Which solvable potential comes closest to a Woods–Saxon well?

In the continuum in three dimensions, H = −21∇² + V(r), in MeV and fm, with V(r) = −50/(1 + e^((r − 5.5)/0.5)). With n radial nodes, bound the levels (n = 0, ℓ = 3), (n = 1, ℓ = 2) and (n = 0, ℓ = 4) by pointwise comparison with solvable potentials. Errors, in brackets, are relative to the binding energy.

Bounds are rounded outwards (lower ones down, upper ones up). Errors and the gap come from the printed numbers.

Let U be V plus the centrifugal term. If U − W ≥ c everywhere, min–max puts each level above c plus W's level, and U − W ≤ c puts it below. Each c is proved in interval arithmetic, for rounded parameters. Only some of the forms tried are listed. On each side the last is the best, leaving aside any that barely improves on a simpler one. Errors are measured from the middle of the node count's interval.

For n = 0, ℓ = 3, U = −50/(1 + e^((r − 5.5)/0.5)) + 252/r², and a validated node count gives −19.25 < E < −19.24.
- The Coulomb form, W = 21[s(s − 1)/r² − b/r], has the level 21[−b²/(2n + 2s)²]. With s = 4 and b = 7.43: W = 252/r² − 156.03/r and U − W ≥ −9.58, tightest at r ≈ 4.4. Adding 21[−(7.43/8)²] ≈ −18.11 gives E ≥ −27.7 (44%).
- The Morse form, W = 21[α²b²(e^(−2α(r − s)) − 2e^(−α(r − s)))], has the level 21[−α²(b − n − ½)²] if b > n + ½, on the whole line, which only lowers it. With α = 0.4, s = 3.94 and b = 3.13: W = 32.917584[e^(−0.8(r − 3.94)) − 2e^(−0.4(r − 3.94))] and U − W ≥ −0.03, tightest at r ≈ 1.8, 4.4 and ∞. Adding 21[−(0.4·2.63)²] ≈ −23.24 gives E ≥ −23.3 (21%).
- From below, the search found no gain from moving s away from 4 in the Coulomb form.
- Kratzer, with s = 13.4 and b = 83.5: W = 3489.36/r² − 1753.5/r and U − W ≤ 188.91, tightest at r ≈ 3.8 and 6.0. Adding 21[−(83.5/26.8)²] ≈ −203.86 gives E ≤ −14.9 (23%).
- The pseudoharmonic form, W = 21[s(s − 1)/r² + b²r²], has the level 21[b(4n + 2s + 1)]. With s = 5.97 and b = 0.335: W = 623.0889/r² + 2.356725r² and U − W ≤ −108.01, tightest at r ≈ 3.7 and 5.8. Adding 21[0.335·12.94] ≈ 91.03 gives E ≤ −16.9 (12%).
- The trigonometric Rosen–Morse form, W = 21[s(s − 1)α²/sin²(αr) − bα cot(αr)], has the level 21[−b²/(2n + 2s)² + α²(n + s)²] inside a wall at π/α. With α = 0.37, s = 4.76 and b = 0.548: W = 51.45381024/sin²(0.37r) − 4.25796 cot(0.37r) and U − W ≤ −82.86, tightest at r ≈ 3.5 and 5.3. Adding 21[1.7612² − (0.548/9.52)²] ≈ 65.07 gives E ≤ −17.7 (8.0%).
The gap is 29%. This is how far the two best curves lie from U:
r | 2.4 | 3.3 | 4.2 | 5.2 | 6.3
probability inside r | 2% | 15% | 49% | 85% | 98%
Morse, below | 2.93 | 3.89 | 0.37 | 4.83 | 18.61
trigonometric Rosen–Morse, above | 5.31 | 0.14 | 0.79 | 0.12 | 21.21

For n = 1, ℓ = 2, U = −50/(1 + e^((r − 5.5)/0.5)) + 126/r², and a validated node count gives −5.308 < E < −5.307.
- Morse, with α = 0.41, s = 3.26 and b = 3.57: W = 44.99077149[e^(−0.82(r − 3.26)) − 2e^(−0.41(r − 3.26))] and U − W ≥ −0.011, tightest at r ≈ 1.4, 4.6 and ∞. Adding 21[−(0.41·2.07)²] ≈ −15.126 gives E ≥ −15.14 (185%).
- The Pöschl–Teller form, W = 21[α²s(s − 1)/sinh²(αr) − α²b(b + 1) sech²(αr)], has the level 21[−α²(b − s − 2n)²] if b > s + 2n. With α = 0.047, s = 3.51 and b = 124: W = 0.4086917289/sinh²(0.047r) − 719.0295 sech²(0.047r) and U − W ≤ 650.016, tightest at r ≈ 2.5 and 6.1. Adding 21[−(0.047·118.49)²] ≈ −651.295998 gives E ≤ −1.27 (76%).

For n = 0, ℓ = 4, U = −50/(1 + e^((r − 5.5)/0.5)) + 420/r², and a validated node count gives −9.299 < E < −9.298.
- Pöschl–Teller, with α = 0.2, s = 5 and b = 9.31: W = 16.8/sinh²(0.2r) − 80.628324 sech²(0.2r) and U − W ≥ −0.015, tightest at r ≈ 4.6 and ∞. Adding 21[−(0.2·4.31)²] ≈ −15.604 gives E ≥ −15.62 (68%).
- Morse, with α = 0.47, s = 4.19 and b = 2.26: W = 23.69364564[e^(−0.94(r − 4.19)) − 2e^(−0.47(r − 4.19))] and U − W ≥ −0.096, tightest at r ≈ 4.6 and ∞. Adding 21[−(0.47·1.76)²] ≈ −14.369 gives E ≥ −14.47 (56%).
- Kratzer, with s = 14.7 and b = 95.1: W = 4229.19/r² − 1997.1/r and U − W ≤ 213.613, tightest at r ≈ 3.9 and 6.0. Adding 21[−(95.1/29.4)²] ≈ −219.728 gives E ≤ −6.11 (34%).
- Pseudoharmonic, with s = 7.05 and b = 0.351: W = 895.7025/r² + 2.587221r² and U − W ≤ −118.662, tightest at r ≈ 3.9 and 5.7. Adding 21[0.351·15.1] ≈ 111.3021 gives E ≤ −7.35 (21%).
- Trigonometric Rosen–Morse, with α = 0.33, s = 6.44 and b = 2.95: W = 80.11833984/sin²(0.33r) − 20.4435 cot(0.33r) and U − W ≤ −101.264, tightest at r ≈ 3.7 and 5.4. Adding 21[2.1252² − (2.95/12.88)²] ≈ 93.7444 gives E ≤ −7.51 (19%).

By these comparisons, the step from (n = 0, ℓ = 4) up to (n = 1, ℓ = 2) is between −8 and 14, which leaves their order open.